Casimir bounds for Fe₁₁ as a ring of 11 with second-neighbour bonds

All 11 sites are Fe³⁺ (s = 5/2). H = Σ J Sᵢ·Sⱼ over 22 bonds (model values, cm⁻¹):
J = 40 on 1–3, 1–10, 2–4, 2–11, 3–5, 4–6, 5–7, 6–8, 7–9, 8–10, 9–11
J = 10 on 1–2, 1–11, 2–3, 3–4, 4–5, 5–6, 6–7, 7–8, 8–9, 9–10, 10–11
Bound E₀, the lowest of its 3.6×10⁸ energies, by splitting H into solvable pieces.

Bounds, including those in the coupled state's steps, are rounded outwards (lower ones down, upper ones up). Gaps, the slack and its shares come from the printed numbers.

If H is a sum of pieces, E₀ is at least the sum of their lowest eigenvalues. S(A) sums the spins on the sites A, so S(A)² = Σ s(s+1) + 2Σ Sᵢ·Sⱼ. Two such spins of sizes a and b, coupled to c (written a ⊗ b → c), have S(A)·S(B) = [c(c+1) − a(a+1) − b(b+1)]/2. Images are under the 22 symmetries generated by (2 11)(3 10)(4 9)(5 8)(6 7) and (1 2 3 4 5 6 7 8 9 10 11).

Minimizing each bond, E₀ ≥ −11×10×(5/2)×(5/2 + 1) − 11×40×(5/2)×(5/2 + 1) = −4812.5. That would need S₁·S(2,3,10,11) = −4×8.75 = −35, below its minimum −27.5.

A star is a site with some of its neighbours. A linear program shares the couplings among stars:
  5 S₁·S(2,3,10) ≥ −5×(5/2)×(15/2 + 1) = −106.25 [22 images]
  10 S₁·S(3,10) ≥ −10×(5/2)×(5 + 1) = −150 [11 images]
Pairs in several pieces get their full J: 2×5 = 10 on 1–2; 2×10 + 4×5 = 40 on 1–3 (and pairs equivalent by symmetry). So E₀ ≥ −22×106.25 − 11×150 = −3987.5. No weights do better: ⟨Sᵢ·Sⱼ⟩ = −6.25 on 1–2, 1–11, 2–3, 3–4, 4–5, 5–6, 6–7, 7–8, 8–9, 9–10, 10–11; −7.5 on 1–3, 1–10, 2–4, 2–11, 3–5, 4–6, 5–7, 6–8, 7–9, 8–10, 9–11 obeys all such inequalities at this energy. But it makes S(1,2,3)² = 26.25 + 2×(−2×6.25 − 7.5) = −13.75, below its minimum 0.75.

Adding triangles:
  17.5 S₁·S(3,10) ≥ −17.5×(5/2)×(5 + 1) = −262.5 [11 images]
  2.5 S(1,2,3)² ≥ 2.5×(1/2)×(3/2) = 1.875 [11 images]
Pairs in several pieces get their full J: 2×5 = 10 on 1–2; 2×17.5 + 5 = 40 on 1–3 (and pairs equivalent by symmetry). Subtract the squares' s(s+1) terms, 82.5×8.75 = 721.875. So E₀ ≥ −11×262.5 + 11×1.875 − 721.875 = −3588.75. Bicliques such as S(1,2)·S(3,11) gain nothing.

S(A)², S(B)² and S(A)·S(B) commute, so mixed pieces are solvable too, bonded or not:
  −0.3 S₁·S(2,4,5,9,11) + 0.1 S(2,4,5,9,11)² is least at 5/2 ⊗ 7/2 → 6: −0.3×8.75 + 0.1×15.75 = −1.05 [22 images]
  3 S₁·S(2,3,10,11) + 0.6 S(2,3,10,11)² is least at 5/2 ⊗ 6 → 7/2: 3×(−17.5) + 0.6×42 = −27.3 [11 images]
  −0.4 S(1,2)·S(4,5,6) + 0.1 S(1,2)² + 0.25 S(4,5,6)² is least at 5 ⊗ 7/2 → 17/2: −0.4×17.5 + 0.1×30 + 0.25×15.75 = −0.0625 [22 images]
  15.7 S₁·S(3,10) − 0.1 S(3,10)² is least at 5/2 ⊗ 5 → 5/2: 15.7×(−15) − 0.1×30 = −238.5 [11 images]
Pairs in several pieces get their full J: 2×3 + 2×1.2 + 4×0.5 + 4×0.2 − 4×0.3 = 10 on 1–2; 2×15.7 + 2×3 + 1.2 + 2×0.5 + 6×0.2 − 2×0.4 = 40 on 1–3; 2×1.2 + 2×0.2 − 4×0.3 − 4×0.4 = 0 on 1–4; 1.2 + 6×0.2 − 0.2 − 2×0.3 − 4×0.4 = 0 on 1–5; 4×0.2 − 2×0.4 = 0 on 1–6 (and pairs equivalent by symmetry). Subtract the squares' s(s+1) terms, 56.1×8.75 = 490.875. So E₀ ≥ −22×1.05 − 11×27.3 − 22×0.0625 − 11×238.5 − 490.875 = −3439.15.

Any state's mean energy bounds E₀ from above. A collinear state with 2, 3, 6, 7, 10 down frustrates 1–11, 2–3, 4–5, 6–7, 8–9, 9–11 and gives −10×250 − 6×62.5 + 5×62.5 + 250 = −2312.5. In a coupled state Sᵢ acts as gᵢS(A) (projection theorem), with g = 1 at first. Joining A to B adds the energy K times the product S(A)·S(B), where K = Σ J gᵢgⱼ over the bonds between them:
  Align S(3,10) to 5: g = 1/2.
  Align S(4,11) to 5: g = 1/2.
  Align S(5,9) to 5: g = 1/2.
  S₁ with S(3,10), 5/2 ⊗ 5 → 5/2: product (8.75 − 8.75 − 30)/2 = −15, K = 2×40×(1/2) = 40, energy −600; g scales by (8.75 − 15)/8.75 = −5/7 and 12/7.
  S(5,9) with S₇, 5 ⊗ 5/2 → 5/2: product (8.75 − 30 − 8.75)/2 = −15, K = 2×40×(1/2) = 40, energy −600; g scales by (30 − 15)/8.75 = 12/7 and −5/7.
  S₂ with S(4,11), 5/2 ⊗ 5 → 5/2: product (8.75 − 8.75 − 30)/2 = −15, K = 2×40×(1/2) = 40, energy −600; g scales by (8.75 − 15)/8.75 = −5/7 and 12/7.
  S(1,3,10) with S₆, 5/2 ⊗ 5/2 → 5: product (30 − 8.75 − 8.75)/2 = 6.25, K = 0, energy 0; g scales by 1/2 and 1/2.
  S(1,3,6,10) with S₈, 5 ⊗ 5/2 → 5/2: product (8.75 − 30 − 8.75)/2 = −15, K = 40×(1/2) + 40×(3/7) = 260/7, energy −3900/7; g scales by (30 − 15)/8.75 = 12/7 and −5/7.
  S(1,3,6,8,10) with S(5,7,9), 5/2 ⊗ 5/2 → 3: product (12 − 8.75 − 8.75)/2 = −2.75, K = 40×(36/49)×(6/7) + 10×(6/7)×(6/7) + 2×10×(−5/7)×(6/7) + 10×(−5/7)×(−5/7) + 10×(36/49)×(6/7) = 10870/343, energy < −87.15; g scales by 1/2 and 1/2.
  S(1,3,5…10) with S(2,4,11), 3 ⊗ 5/2 → 1/2: product (0.75 − 12 − 8.75)/2 = −10, K = 10×(−5/7)×(−15/49) + 10×(−15/49)×(6/7) + 10×(−5/7)×(18/49) + 2×10×(18/49)×(6/7) + 10×(3/7)×(6/7) + 2×40×(3/7)×(6/7) = 12450/343, energy < −362.97.
So E₀ ≤ −3×600 − 3900/7 − 87.15 − 362.97 < −2807.2, with S = 1/2.

method | certified E₀ | relative gap to −3173.8
22 bonds | ≥ −4812.5 | 52%
+ 121 stars | ≥ −3987.5 | 26%
+ 11 triangles | ≥ −3588.8 | 13%
+ 11 bicliques | ≥ −3588.8 | 13%
66 pieces as above | ≥ −3439.2 | 8.4%
best mixed pieces found on pairs, ≤ 6 connected sites, stars or bicliques (<0.1 s) | ≥ −3432.4 | 8.1%
SDP, ⟨O†O⟩ ≥ 0 for O linear in the spins (5 moments, <0.1 s) | ≥ −3831.1 | 21%
SDP, O quadratic (95 moments, 0.1 s) | ≥ −3208.2 | 1.1%
collinear | ≤ −2312.5 | 27%
coupled | ≤ −2807.2 | 12%
matrix-product state (80 multiplets kept, S = 1/2, 4 s) | ≤ −3173.8 | 0

Uncertified ⟨Sᵢ·Sⱼ⟩, averaged over images, in the matrix-product state (coupled state in brackets): −0.85 (−0.79) on 1–2, −7.00 (−6.18) on 1–3. The last split's slack, −3173.8 + 3439.15 = 265.35, divides among its pieces by how far their means in that state (from unrounded correlations) exceed their minima:
piece | mean | minimum | share with images
15.7 S₁·S(3,10) − 0.1 S(3,10)² | −222.5 | −238.5 | 66%
−0.4 S(1,2)·S(4,5,6) + 0.1 S(1,2)² + 0.25 S(4,5,6)² | 2.3 | −0.0625 | 20%
3 S₁·S(2,3,10,11) + 0.6 S(2,3,10,11)² | −25.1 | −27.3 | 9%
−0.3 S₁·S(2,4,5,9,11) + 0.1 S(2,4,5,9,11)² | −0.4 | −1.05 | 5%